A sum of squares for two coupled anharmonic coordinates

(a) A particle in two dimensions has H = −∇² + V with V = x²y²/2 + 2x² + y² (ħ²/2m = 1). E₀ is its lowest energy. Enclose E₀ between a sum of squares and a Gaussian.
(b) As in (a), with V = x²y²/2 + 4x² + y².

Bounds are rounded outwards (lower ones down, upper ones up). Gaps and percentages come from the rounded numbers as printed.

(a) For any real vector field W, H = ΣAᵢ†Aᵢ + U with Aᵢ = ∂ᵢ + Wᵢ and U = V + div W − |W|². So E₀ ≥ min U.

W = (x, y) has div W = 2 and |W|² = x² + y², so
  U = x²y²/2 + x² + 2
and E₀ ≥ 2.

W = (141x/100, y) has div W = 241/100 and |W|² = 19881x²/10000 + y², so
  U = x²y²/2 + 119x²/10000 + 241/100
and E₀ ≥ 241/100 = 2.41.

Upper bound. Let ψ² be Gaussian with variances (α, β) and mean 0, so that its kinetic energy is 1/(4α) + 1/(4β). Here ⟨V⟩ = αβ/2 + 2α + β. With α = 1/3 and β = 1/2, E₀ ≤ (3/4 + 1/2) + (1/12 + 2/3 + 1/2) = 5/2 = 2.5.

So 2.410 ≤ E₀ ≤ 2.500, a gap of 3.6% of the zero-point energy. Numerically (uncertified) E₀ ≈ 2.4947. On the same scale the lower bounds 2.000 and 2.410 miss it by 20% and 3.4%, and the upper by 0.21%.

(b) W = (x, y) has div W = 2 and |W|² = x² + y², so
  U = x²y²/2 + 3x² + 2
and E₀ ≥ 2.

W = (2x, y) has div W = 3 and |W|² = 4x² + y², so
  U = x²y²/2 + 3
and E₀ ≥ 3.

Upper bound. Here ⟨V⟩ = αβ/2 + 4α + β. With α = 1/4 and β = 1/2, E₀ ≤ (1 + 1/2) + (1/16 + 1 + 1/2) = 49/16 < 3.063.

So 3.000 ≤ E₀ ≤ 3.063, a gap of 2.1% of the zero-point energy. Numerically (uncertified) E₀ ≈ 3.0588. On the same scale the lower bounds 2.000 and 3.000 miss it by 35% and 1.9%, and the upper by 0.14%.